A lower bound from overlapping impurity models for the anion of 1,10-phenanthroline in the Hubbard model

The neutral parent is C₁₂H₈N₂, with the SMILES c1cnc2c(c1)ccc1cccnc12. Its 14 heavy atoms, numbered in that order, have one π orbital each, and the 16 bonds are 1–2–3–4–5–6, 7–8–…–14, 1–6, 4–14, 5–7 and 9–14. The Hamiltonian is H = −t Σ hᵢⱼ + Σ εᵢnᵢ + U Σ nᵢ↑nᵢ↓, where hᵢⱼ = Σσ (c†ᵢσ cⱼσ + h.c.) hops along a bond. Here t = 1 and U = 1, so energies are in units of t. The site energy εᵢ is −0.5 on nitrogens 3 and 13, and 0 elsewhere.

We bound E₀, the lowest energy of this finite lattice model with 15 π electrons, by writing H as small impurity models plus free electrons.

Bounds are rounded outwards (lower ones down, upper ones up). Gaps and their percentages come from the printed numbers.

The Hückel levels are −2.504, −2.033, −1.618, −1.323, −1.263, −0.875, −0.659, 0.553, 0.618, 1.082, 1.278, 1.450, 1.904 and 2.391, so 15 free electrons leave an open shell, with one in the orbital at 0.553. The best determinant found gives −15.988 and a matrix-product state of bond dimension 320 gives E₀ ≤ −16.193. The difference, 0.205, serves as the correlation energy.

Let P be the spin-summed density matrix of free electrons at a temperature τ. For τ = 0.3, the best of seven tried for single atoms, the chemical potential is 0.24 and the occupations, each rounded from its full value, are over 1.99 (×3), 1.99 (×2), 1.95, 1.90, 0.52, 0.44, 0.11, 0.06, 0.03, 0.01 and under 0.01. In P, atom i is tied to just one other orbital, its bath fᵢ ∝ Σ Pᵢⱼcⱼ over j ≠ i. Since n↑n↓ = 0.5(n − 1)² + 0.5(n − 1), we take from H, for each atom, the two-orbital piece 0.5(nᵢ − 1)² − vΣσ(c†ᵢσfᵢσ + h.c.) + a(nᵢ − 1) + b(Σσ f†ᵢσfᵢσ − 1), with fᵢ normalized. What remains has no interaction, and the lowest energies of all the parts add up to a lower bound, although the fᵢ overlap. A piece's lowest energy is taken over all electron numbers. Below, fᵢ is row i of 100P, rounded and without its smallest entries, for the first of the equivalent atoms; v, a and b are tuned; and the slack is the piece's mean in the symmetry-averaged trial state less its bound.

atoms | fᵢ ∝ | v | a | b | energy ≥ | slack
1, 11 | 64c₆ + 63c₂ − 20c₄ − 10c₇ − 7c₃ + 7c₉ + 4c₁₃ − 3c₁₁ + 3c₁₄ | 0.46 | −0.35 | −0.3 | −0.7042 | 0.025
2, 12 | 63c₁ + 61c₃ − 20c₅ + 8c₈ − 8c₁₄ − 7c₄ + 4c₇ + 4c₁₃ | 0.4 | −0.39 | −0.36 | −0.5890 | 0.030
3, 13 | 61c₂ + 53c₄ − 22c₆ − 8c₁₃ − 7c₁ − 7c₉ − 6c₁₄ + 4c₈ + 4c₁₁ + 4c₁₂ − 3c₅ | 0.37 | −0.59 | −0.27 | −0.5652 | 0.029
4, 14 | 53c₃ + 51c₅ + 49c₁₄ − 20c₁ − 19c₈ − 8c₁₂ − 7c₂ − 6c₁₃ + 3c₁₁ | 0.37 | −0.32 | −0.34 | −0.5323 | 0.035
5, 9 | 54c₆ + 53c₇ + 51c₄ − 20c₂ − 16c₉ + 7c₁₁ − 7c₁₃ − 3c₃ − 3c₈ | 0.46 | −0.44 | −0.42 | −0.7035 | 0.023
6, 10 | 64c₁ + 54c₅ − 22c₃ − 12c₈ − 5c₇ + 4c₁₀ | 0.35 | −0.39 | −0.29 | −0.4967 | 0.037
7, 8 | 68c₈ + 53c₅ − 19c₁₄ − 12c₁₀ − 10c₁ + 8c₁₂ − 5c₆ + 4c₂ + 4c₁₃ − 3c₉ | 0.3 | −0.36 | −0.25 | −0.4129 | 0.043

The 14 pieces add up to at least −8.0076. H's one-body matrix less theirs has eigenvalues e = −0.946, −0.460, −0.226, 0.245, 0.272, 0.628, 0.629, 0.630, 0.631, 1.023, 1.162, 1.404, 1.813 and 2.335, and the remainder is Σ e(n − 1) over those orbitals, plus Σεᵢ + (U/2)(15 − 14) = −0.5. With 15 electrons Σ e(n − 1) is at least −8.227, so E₀ ≥ −0.5 − 8.227 − 8.0076 = −16.7346. The 14 pieces' slacks add up to 0.444, which is 82% of the 0.5416 between this and the upper bound.

With P unrounded, τ sets how far the baths reach. A piece can also be a bond with its baths (orthogonalized to it and each other), any one-body terms and tuned shares of U. Each bound is found and verified in about 0.1 s for atoms and 0.8 s for bonds, and gaps are shares of the correlation energy.

τ | neighbours' share of Σ Pᵢⱼ², i ≠ j | E₀ ≥ from 14 atoms | gap | E₀ ≥ from 16 bonds | gap
0.1 | 89% | −16.747 | 270% | −16.506 | 153%
0.2 | 90% | −16.730 | 262% | −16.491 | 145%
0.3 | 91% | −16.716 | 255% | −16.478 | 139%
0.5 | 95% | −16.777 | 285% | −16.485 | 142%
0.7 | 97% | −16.910 | 350% | −16.526 | 162%
1 | 99% | −17.046 | 416% | −16.572 | 185%
2 | 99.9% | −17.196 | 489% | −16.630 | 213%

At τ = 0.3, the 22 connected triples with their baths (up to six orbitals, 32 s) give E₀ ≥ −16.295, a gap of 50%. Without baths, the bounds and gaps are −18.995 (1367%) for atoms, −18.264 (1010%) for bonds, −17.389 (583%) for triples and −16.796 (294%) for connected sets of four. At best, −16.295 ≤ E₀ ≤ −16.193. At other U, the best of those temperatures give:

U | best determinant | E₀ ≤ | τ | E₀ ≥ from atoms | gap | τ | E₀ ≥ from bonds | gap
0.5 | −17.990 | −18.042 | 0.2 | −18.299 | 494% | 0.3 | −18.174 | 254%
2 | −12.003 | −12.817 | 0.5 | −14.057 | 152% | 0.5 | −13.449 | 78%
4 | −5.334 | −7.321 | 1 | −9.761 | 123% | 1 | −8.488 | 59%
8 | 1.844 | 0.086 | 2 | −3.434 | 200% | 2 | −1.710 | 102%